XY chain of five spins with a mode that reaches one spin

With Pauli matrices X, Y, Z, and no cut-off on the quanta, whose energy is the unit,
H = h + a†a + gV(a + a†), g = 1.5,
h = 0.25(Z₁ + Z₂ + Z₃ + Z₄ + Z₅) + 0.25(X₁X₂ + Y₁Y₂ + X₂X₃ + Y₂Y₃ + X₃X₄ + Y₃Y₄ + X₄X₅ + Y₄Y₅),
V = Z₁.
Enclose the lowest energy E.

Bounds are rounded outwards (lower ones down, upper ones up). Gaps come from the printed numbers.

h has the lowest level −1.616. With |A|² = A†A, dropping |a + gV|² leaves h − 2.25V² ≥ −3.867, where
V² = 1.
The bound ignores the commutators
C = [h, V] = 0.5i(X₁Y₂ − Y₁X₂),
D = [V, C] = −X₁X₂ − Y₁Y₂,
C†C = 0.5 − 0.5Z₁Z₂.

Eigenstates have ⟨[H, Va]⟩ = ⟨(C − V)a − gV²⟩ = 0. Adding cg times this and its adjoint turns the square into |a + g(1 − c)V − gcC|², and leaves h − g²[(1 + c²)V² − c(1 − c)D + c²C†C]. Its lowest level, a lower bound on E for any c, is at least −3.846 at c = 0.02, −3.839 at 0.03, −3.832 at 0.05, −3.837 at 0.1 and −3.869 at 0.15 (near the best of eleven values tried, 20 ms in all). For c = 0.05 the operator is
h − 2.255625V² + 0.106875D − 0.005625C†C = −2.2584375 + 0.25(Z₁ + Z₂ + Z₃ + Z₄ + Z₅) + 0.143125(X₁X₂ + Y₁Y₂) + 0.0028125Z₁Z₂ + 0.25(X₂X₃ + Y₂Y₃ + X₃X₄ + Y₃Y₄ + X₄X₅ + Y₄Y₅).

The adiabatic bound works with the coordinate q = (a + a†)/2 instead. The zero-point energy of an oscillator of frequency κ gives a†a ≥ (1 − κ²)q² − (1 − κ)/2, and what is left can be minimized at each q. The lowest level of h + 3qV is concave in q, so it lies above its chords, and its slope is at most 3 in size. At q = −1.75, −1.5, …, 1.75 it is at least −6.33, −5.583, −4.838, −4.095, −3.356, −2.629, −1.942, −1.617, −2.326, −3.069, −3.816, −4.565, −5.314, −6.063, −6.813. With κ = 0.1 the worst piece is −1.563 − 3q + 0.99q² − 0.45, at q ≈ 1.515, so E ≥ −4.286. A finer and wider grid gives −4.286 at κ = 0.1, and a coherent state at q = 1.5 gives E ≤ −3.812.

Ritz gives −2.653 with 1 quantum, −3.191 with 2, −3.658 with 4 and −3.8103 with 8. From below, E ≥ x if every 32×32 pivot Fₙ = h + n − x − (n + 1)g²VFₙ₊₁⁻¹V is positive, where a completed square shows Fₙ ≥ n/2 for large n. With that and Ritz at 26 quanta, E is in [−3.8130905, −3.8130904] (80 ms). Relative to the shift from h's level (≈ 2.20) the gaps are 2.5% (square), 0.86% (commutator) and 21% (adiabatic).

uncertified means | h | D | C†C
lowest level at c = 0 | −1.62 | 1.08 | 0.57
at c = 0.05 | −1.60 | 0.24 | 0.19
Ritz state, with ⟨a†a⟩ ≈ 2.2 | −1.57 | 0.03 | 0.15

As g varies, with the lower bounds on the left:
g | square | commutator (c) | adiabatic (κ) | E | coherent state
0.375 | −1.757 | −1.752 (0.15) | −2.001 (0.65) | [−1.741, −1.740] | −1.730
0.75 | −2.179 | −2.162 (0.1) | −2.537 (0.35) | [−2.140, −2.139] | −2.133
1.125 | −2.882 | −2.854 (0.1) | −3.284 (0.2) | [−2.833, −2.832] | −2.830
1.5 | −3.867 | −3.832 (0.05) | −4.286 (0.1) | [−3.814, −3.813] | −3.812
2.25 | −6.679 | −6.635 (0.03) | −7.111 (0.05) | [−6.624, −6.623] | −6.620
3 | −10.617 | −10.567 (0.02) | −11.058 (0.05) | [−10.560, −10.559] | −10.559